Ground-state bootstrap of coupled anharmonic modes

On the whole of ℝ², with ħ = 1, H = p_x² + 0.5p_y² + V and
  V = −x² + 0.1x⁴ + 0.5y⁴ − xy.
Bound the ground energy E₀ on both sides.

Bounds, including derived ones, are rounded outwards (lower ones down, upper ones up). Widths, growth factors and percentages come from the printed numbers, and keep two significant digits.

The ground state is invariant under (x, y) → (−x, −y). The partial derivatives of V are
  V_x = 0.4x³ − 2x − y
  V_y = 2y³ − x
Stationarity, ⟨[H, O]⟩ = 0, gives
  O = xp_x: ⟨p_x²⟩ = 0.2⟨x⁴⟩ − ⟨x²⟩ − 0.5⟨xy⟩
  O = yp_y: ⟨p_y²⟩ = 2⟨y⁴⟩ − ⟨xy⟩
  O = 0.5xp_y − yp_x: −0.4⟨x³y⟩ + ⟨xy³⟩ − 0.5⟨x²⟩ + 2⟨xy⟩ + ⟨y²⟩ = 0
So E₀ = ⟨ε⟩, with ε = 0.3x⁴ + 1.5y⁴ − 2x² − 2xy.

Every state has ⟨O†O⟩ ≥ 0, and the ground state also has ⟨O†[H, O]⟩ ≥ 0, as O cannot lower its energy. For O = ∂_x + W, with a polynomial W, these are ⟨P⟩ ≥ 0 and ⟨N⟩ ≥ 0, where
  P = 0.5xV_x + W² − W_x, N = ½V_xx − 2WV_x + W_x² + 0.5W_y², and likewise in the other variables, with their own ⟨p²⟩ from above as the first term of P.

From below:
  O = ∂_x + 0.3x − 0.5y: P₁ = 0.2x⁴ − 0.91x² − 0.8xy + 0.25y² − 0.3
  O = ∂_y − 0.5x + 1.4y: P₂ = 2y⁴ + 0.25x² − 2.4xy + 1.96y² − 1.4
  ε − P₁ − 0.5P₂ = 0.1x⁴ + 0.5y⁴ − 1.215x² − 1.23y² + 1
This equals −3.5 + vᵀGv, where the positive pivots of G's Gaussian elimination show that it is a sum of squares:
  v = (y², x², 1), G = [0.5, 0, −0.615; 0, 0.1, −0.6075; −0.615, −0.6075, 4.5], pivots ≈ 0.50, 0.10, 0.053
Hence E₀ ≥ −3.5.

From above:
  O = ∂_x + 0.37x − 0.085y: N₃ = −0.296x⁴ + 0.068x³y + 2.08x² + 0.4xy − 0.17y² − 0.8594875
  O = ∂_y − 0.085x + 2.15y: N₄ = 0.34xy³ − 8.6y⁴ − 0.17x² + 4.3xy + 3y² + 2.318475
  −ε − 1.1N₃ − 0.26N₄ = 0.0256x⁴ − 0.0748x³y − 0.0884xy³ + 0.736y⁴ − 0.2438x² + 0.442xy − 0.593y² + 0.34263275
This equals −0.74 + vᵀGv:
  v = (y², xy, x², 1), G = [0.736, −0.0442, −0.04, −0.2965; −0.0442, 0.08, −0.0374, 0.221; −0.04, −0.0374, 0.0256, −0.1219; −0.2965, 0.221, −0.1219, 1.08263275], pivots ≈ 0.74, 0.077, 0.0029, 0.049
Hence E₀ ≤ 0.74.

Give weight 1 to x and y and weight 2 to each momentum. Both conditions, for all O up to a total weight, and stationarity, for products of two such O, form a semidefinite program in the moments. Its least and greatest ⟨H⟩ bound E₀, and its duals are checked exactly. The width between the bounds is relative to the zero-point energy, E₀ − min V ≈ 2.72.

constraints | free moments | lower | upper | width | seconds
⟨V⟩ with position moments only | 8 | −4.3664 | none | — | 0.02
weight 2, without ⟨O†[H, O]⟩ ≥ 0 | 7 | −3.44 | none | — | 0.03
weight 2 (8 operators) | 7 | −3.44 | −0.13 | 1.2 | 0.06
weight 3 (16 operators) | 15 | −1.81 | −0.40 | 0.52 | 0.09
weight 4 (30 operators) | 24 | −1.663 | −1.48 | 0.067 | 0.2
weight 5 (50 operators) | 39 | −1.6506 | −1.636 | 0.0054 | 0.7
weight 6 (80 operators) | 55 | −1.649490 | −1.6422 | 0.0027 | 3
weight 7 (120 operators) | 79 | −1.64944371 | −1.649368 | 2.8×10⁻⁵ | 13
weight 8 (175 operators) | 104 | −1.64944305 | −1.64944303 | 7.4×10⁻⁹ | 50

Trial states give E₀ ≤ −1.620 (Hartree product) and E₀ ≤ −1.64944303 (44 oscillator states a variable). The bootstrap's upper bound passes the first at weight 5.

With constraints left out at weight 6, each bound's distance from the opposite end of the best interval, [−1.64944305, −1.64944303], grows by the factor in brackets:

restriction | lower | upper
momenta appear in no product | −1.93 (×6000) | −0.33 (×180)
no product of two momenta | −1.6518 (×50) | −1.564 (×12)
⟨O†O⟩ only without momenta | −1.64955 (×2.3) | −1.6402 (×1.3)
⟨O†[H, O]⟩ ≥ 0 only to weight 5, stationarity kept | −1.6506 (×25) | −1.636 (×1.9)
no O of weight 6 acts on x | −1.6505 (×23) | −1.636 (×1.9)

The same constraints bound other means. The further columns are uncertified.

mean of | certified at weight 6 | a loose optimum at weight 2, without ⟨O†[H, O]⟩ ≥ 0 | Hartree product state
x² | [5.135, 5.185] | 6.054 | 5.23
y² | [0.8967, 0.9049] | 1.22 | 0.91
xy | [1.802, 1.825] | 2.27 | 1.82
x⁴ | [33.52, 33.94] | 36.65 | 34.21
p_x² | [0.667, 0.690] | 0.14 | 0.71

The loose optimum has ⟨x⁴⟩/⟨x²⟩² = 1.00, as if |x| took a single value, while the true ratio is in [1.246, 1.288]. A Gaussian with variances 0.34 and 0.21, centred at (2.2, 0.83), gives E₀ ≤ −1.5734, above the best upper bound by 2.8% of the zero-point energy. The harmonic approximation min V + ½Σω, with min V ≈ −4.366 and ω ≈ 2.53, 3.33, gives −1.436, which is provably too high.